The order of the low levels of Li₃⁷⁺ (isosceles triangle with apex angle 30°, R = 0.8 bohr)

Two electrons move in the continuum around fixed nuclei: Li(1) and Li(3) are each a distance R from Li(2), at an angle of 30°, where R = 0.8. In atomic units Ĥ = h₁ + h₂ + 1/r₁₂, with h = −∇²/2 − 3/r_Li(1) − 3/r_Li(2) − 3/r_Li(3). Energies omit the nuclear repulsion, 9/0.4141 + 2·9/0.8 ≈ 44.23. The point group is C2v, with Li(1) at (0, 0.21, −0.26), Li(2) at (0, 0, 0.52) and Li(3) at (0, −0.21, −0.26). Levels are numbered 1¹A₁, 2¹A₁, … in each sector. How much of their order can be proved?

Bounds are rounded outwards (lower ones down, upper ones up). Gaps come from the printed numbers.

The states of h below −1.86 are counted by the eigenvalues above 1 of its Birman–Schwinger kernel. Expanding that in 1950 Sturmians, with a bound on the rest, shows that eigenvalue number 31 is at most 0.968, so there are only 30: 13×a₁ + 7×b₂ + 7×b₁ + 3×a₂. Gaussian orbitals |i⟩ approximate those, and 4×a₁ + 2×b₂ + 2×b₁ + a₂ more allow for correlation. Bounds on their residuals prove h ≥ Σ eᵢ|i⟩⟨i| − 1.86(1 − P), where P projects on all 39. These are the main ones used below, with their radius about the centre of charge, their mean inverse distance from each kind of centre (which shows where they sit) and their e:

orbital | √⟨r²⟩ | ⟨1/r_Li(1)⟩ | ⟨1/r_Li(2)⟩ | e
1a₁ | 0.465 | 3.15 | 1.52 | −16.179
2a₁ | 0.673 | 1.57 | 3.14 | −10.811
1b₂ | 0.716 | 2.13 | 1.20 | −8.722
1b₁ | 0.845 | 1.44 | 1.20 | −7.373
3a₁ | 1.2 | 1.26 | 0.89 | −6.089
4a₁ | 1.1 | 1.14 | 1.28 | −5.058
2b₂ | 1.2 | 1.08 | 1.13 | −4.816

Without repulsion a configuration has its bare energy, the sum of its e. A state with an electron outside P is only known to lie above −16.179 − 1.86 = −18.039, a ceiling on every bound from these orbitals. Bazley's projection restores part of the repulsion: by Cauchy–Schwarz, 1/r₁₂ is at least the operator that is (Q r₁₂ Q)⁻¹ on a set Q of configurations and 0 elsewhere, so that replacement lowers every level. Here Q holds all 1521 products, and the true Ĥ in the same space gives upper bounds (26 s). Each gap is relative to the level's distance below the one-electron ion at −16.173.

level | leading configuration (uncertified) | its bare energy | lower | upper | gap
1¹A₁ | (1a₁)² 98% | −16.179 − 16.179 = −32.358 | −30.241 | −30.082 | 1.1%
1³A₁ | 1a₁ 2a₁ over 99% | −16.179 − 10.811 = −26.990 | −25.768 | −25.739 | 0.30%
2¹A₁ | 1a₁ 2a₁ 98% | −16.179 − 10.811 = −26.990 | −25.352 | −25.230 | 1.3%
1³B₂ | 1a₁ 1b₂ over 99% | −16.179 − 8.722 = −24.901 | −23.565 | −23.529 | 0.49%
1¹B₂ | 1a₁ 1b₂ 97% | −16.179 − 8.722 = −24.901 | −23.125 | −22.985 | 2.1%
1³B₁ | 1a₁ 1b₁ 99% | −16.179 − 7.373 = −23.552 | −22.356 | −22.325 | 0.50%
1¹B₁ | 1a₁ 1b₁ 98% | −16.179 − 7.373 = −23.552 | −22.156 | −22.078 | 1.3%
2³A₁ | 1a₁ 3a₁ 98% | −16.179 − 6.089 = −22.268 | −21.283 | −21.262 | 0.41%
3¹A₁ | 1a₁ 3a₁ 96% | −16.179 − 6.089 = −22.268 | −21.142 | −21.075 | 1.4%
4¹A₁ | 1a₁ 4a₁ 79% | −16.179 − 5.058 = −21.237 | −20.269 | −20.201 | 1.7%
3³A₁ | 1a₁ 4a₁ 97% | −16.179 − 5.058 = −21.237 | −20.257 | −20.205 | 1.3%
2³B₂ | 1a₁ 2b₂ 98% | −16.179 − 4.816 = −20.995 | −20.101 | −20.059 | 1.1%
2¹B₂ | 1a₁ 2b₂ 95% | −16.179 − 4.816 = −20.995 | −20.060 | −19.996 | 1.7%

The same calculation puts every other level at −19.902 or above, so exactly 7·1 + 6·3 = 25 states lie lower, counting each level's spin and spatial degeneracy. The proved order is 1¹A₁ < 1³A₁ < 2¹A₁ < 1³B₂ < 1¹B₂ < 1³B₁ < 1¹B₁ < 2³A₁ < 3¹A₁ < {4¹A₁, 3³A₁} < {2³B₂, 2¹B₂}, with overlapping enclosures in braces.

Separate Temple–Lehmann bounds with correlated Gaussians narrow 1¹A₁ to [−30.0901416, −30.0901080], 1³A₁ to [−25.7405629, −25.7404828], 2¹A₁ to [−25.23869, −25.23844] and 1³B₂ to [−23.531675, −23.531484].

Where one configuration makes up at least half of both a triplet and a singlet of the same symmetry, the best of these enclosures test Hund's rule. The means are those of the pure configuration in each spin:

configuration | levels | ⟨r₁₂⟩ | ⟨1/r₁₂⟩ | singlet − triplet | lower level
1a₁ 2a₁ | 1³A₁, 2¹A₁ | 0.901, 0.738 | 1.26, 1.81 | [0.5017928, 0.5021229] | triplet
1a₁ 1b₂ | 1³B₂, 1¹B₂ | 0.839, 0.666 | 1.40, 2.05 | [0.406484, 0.546675] | triplet
1a₁ 1b₁ | 1³B₁, 1¹B₁ | 0.934, 0.831 | 1.25, 1.56 | [0.169, 0.278] | triplet
1a₁ 3a₁ | 2³A₁, 3¹A₁ | 1.14, 1.10 | 1.04, 1.27 | [0.120, 0.208] | triplet
1a₁ 4a₁ | 3³A₁, 4¹A₁ | 1.13, 1.11 | 1.06, 1.17 | [−0.064, 0.056] | undecided
1a₁ 2b₂ | 2³B₂, 2¹B₂ | 1.25, 1.24 | 0.962, 1.06 | [−0.001, 0.105] | undecided